Which solvable potential comes closest to a Coulomb, logarithmic and linear potential for bottomonium?

In the continuum in three dimensions, H = −0.2∇² + V(r), in GeV and GeV⁻¹, for two quarks of mass 5, with V(r) = −0.25/r + 0.4 ln r + 0.1r. With n radial nodes, bound the levels (n = 0, ℓ = 0), (n = 1, ℓ = 0), (n = 0, ℓ = 2) and (n = 2, ℓ = 0) by pointwise comparison with solvable potentials. Errors, in brackets, are relative to the kinetic energy.

Bounds are rounded outwards (lower ones down, upper ones up). Errors and the gap come from the printed numbers.

Let U be V plus the centrifugal term. If U − W ≥ c everywhere, min–max puts each level above c plus W's level, and U − W ≤ c puts it below. Each c is proved in interval arithmetic, for rounded parameters. Only some of the forms tried are listed. On each side the last is the best, leaving aside any that barely improves on a simpler one. Errors are measured from the middle of the node count's interval.

For n = 0, ℓ = 0, U = −0.25/r + 0.4 ln r + 0.1r, and a validated node count gives 0.0910 < E < 0.0911, with a kinetic energy near 0.429.
- The Coulomb form, W = 0.2[s(s − 1)/r² − b/r], has the level 0.2[−b²/(2n + 2s)²]. With s = 1 and b = 2.88: W = −0.576/r and U − W ≥ 0.393, tightest at r ≈ 0.70. Adding 0.2[−(2.88/2)²] ≈ −0.4147 gives E ≥ −0.022 (26%).
- The Pöschl–Teller form, W = 0.2[α²s(s − 1)/sinh²(αr) − α²b(b + 1) sech²(αr)], has the level 0.2[−α²(b − s − 2n)²] if b > s + 2n. With α = 1.3, s = 0.77 and b = 1.54: W = −0.0598598/sinh²(1.3r) − 1.3221208 sech²(1.3r) and U − W ≥ 0.2072, tightest at r ≈ 0.24 and 1.1. Adding 0.2[−(1.3·0.77)²] ≈ −0.2004 gives E ≥ 0.006 (20%).
- From below, the search found no gain from moving s away from 1 in the Coulomb form.
- The oscillator form, W = 0.2[s(s − 1)/r² + b²r²], has the level 0.2[b(4n + 2s + 1)]. With s = 1 and b = 1.23: W = 0.30258r² and U − W ≤ −0.4452, tightest at r ≈ 1.1. Adding 0.2[1.23·3] ≈ 0.7380 gives E ≤ 0.293 (47%).
- The trigonometric Rosen–Morse form, W = 0.2[s(s − 1)α²/sin²(αr) − bα cot(αr)], has the level 0.2[−b²/(2n + 2s)² + α²(n + s)²] inside a wall at π/α. With α = 0.98, s = 1.13 and b = 2.78: W = 0.028216552/sin²(0.98r) − 0.54488 cot(0.98r) and U − W ≤ 0.1789, tightest at r ≈ 0.31 and 1.2. Adding 0.2[1.1074² − (2.78/2.26)²] ≈ −0.0574 gives E ≤ 0.122 (7.2%).
- From above, the search found no gain from moving s away from 1 in the oscillator form.
The gap is 27%. This is how far the two best curves lie from U:
r | 0.21 | 0.47 | 0.89 | 1.5 | 2.2
probability inside r | 2% | 15% | 50% | 86% | 98%
Pöschl–Teller, below | 0.011 | 0.077 | 0.016 | 0.046 | 0.233
trigonometric Rosen–Morse, above | 0.038 | 0.011 | 0.008 | 0.007 | 0.159

For n = 1, ℓ = 0, U = −0.25/r + 0.4 ln r + 0.1r, and a validated node count gives 0.7074 < E < 0.7075, with a kinetic energy near 0.401.
- Coulomb, with s = 1 and b = 5.38: W = −1.076/r and U − W ≥ 0.8628, tightest at r ≈ 1.5. Adding 0.2[−(5.38/4)²] ≈ −0.36181 gives E ≥ 0.500 (52%).
- Pöschl–Teller, with α = 0.67, s = 0.72 and b = 3.85: W = −0.018099648/sinh²(0.67r) − 1.67641705 sech²(0.67r) and U − W ≥ 0.7378, tightest at r ≈ 0.24 and 2.4. Adding 0.2[−(0.67·1.13)²] ≈ −0.1146 gives E ≥ 0.623 (21%).
- Oscillator, with s = 1 and b = 0.534: W = 0.0570312r² and U − W ≤ 0.1607, tightest at r ≈ 2.6. Adding 0.2[0.534·7] ≈ 0.7476 gives E ≤ 0.909 (50%).
- Trigonometric Rosen–Morse, with α = 0.59, s = 1.28 and b = 3.96: W = 0.024951808/sin²(0.59r) − 0.46728 cot(0.59r) and U − W ≤ 0.5396, tightest at r ≈ 0.36 and 2.8. Adding 0.2[1.3452² − (3.96/4.56)²] ≈ 0.2111 gives E ≤ 0.751 (11%).

For n = 0, ℓ = 2, U = −0.25/r + 0.4 ln r + 0.1r + 1.2/r², and a validated node count gives 0.85009 < E < 0.85010, with a kinetic energy near 0.379.
- Coulomb, with s = 3 and b = 8.11: W = 1.2/r² − 1.622/r and U − W ≥ 1.159, tightest at r ≈ 2.2. Adding 0.2[−(8.11/6)²] ≈ −0.3654 gives E ≥ 0.793 (15%).
- Pöschl–Teller, with α = 0.3, s = 2.53 and b = 7.31: W = 0.0696762/sinh²(0.3r) − 1.0934298 sech²(0.3r) and U − W ≥ 1.25569, tightest at r ≈ 1.5 and 3.1. Adding 0.2[−(0.3·4.78)²] ≈ −0.41127 gives E ≥ 0.8444 (1.5%).
- Oscillator, with s = 3 and b = 0.543: W = 1.2/r² + 0.0589698r² and U − W ≤ 0.1481, tightest at r ≈ 2.5. Adding 0.2[0.543·7] ≈ 0.7602 gives E ≤ 0.909 (16%).
- Trigonometric Rosen–Morse, with α = 0.36, s = 3.58 and b = 8.68: W = 0.239407488/sin²(0.36r) − 0.62496 cot(0.36r) and U − W ≤ 0.81584, tightest at r ≈ 1.6 and 3.1. Adding 0.2[1.2888² − (8.68/7.16)²] ≈ 0.03827 gives E ≤ 0.8542 (1.1%).

For n = 2, ℓ = 0, U = −0.25/r + 0.4 ln r + 0.1r, and a validated node count gives 1.0650 < E < 1.0651, with a kinetic energy near 0.432.
- Coulomb, with s = 1 and b = 8.09: W = −1.618/r and U − W ≥ 1.1571, tightest at r ≈ 2.2. Adding 0.2[−(8.09/6)²] ≈ −0.3636 gives E ≥ 0.793 (63%).
- Pöschl–Teller, with α = 0.45, s = 0.67 and b = 6.43: W = −0.00895455/sinh²(0.45r) − 1.93488345 sech²(0.45r) and U − W ≥ 1.085, tightest at r ≈ 0.26 and 3.6. Adding 0.2[−(0.45·1.76)²] ≈ −0.1255 gives E ≥ 0.959 (25%).
- Oscillator, with s = 1 and b = 0.385: W = 0.029645r² and U − W ≤ 0.4202, tightest at r ≈ 3.8. Adding 0.2[0.385·11] ≈ 0.8470 gives E ≤ 1.268 (47%).
- Trigonometric Rosen–Morse, with α = 0.43, s = 1.5 and b = 5.4: W = 0.027735/sin²(0.43r) − 0.4644 cot(0.43r) and U − W ≤ 0.7943, tightest at r ≈ 0.47 and 4.1. Adding 0.2[1.505² − (5.4/7)²] ≈ 0.3340 gives E ≤ 1.129 (15%).

By these comparisons, the step from (n = 1, ℓ = 0) up to (n = 0, ℓ = 2) is between 0.09 and 0.24, which proves their order.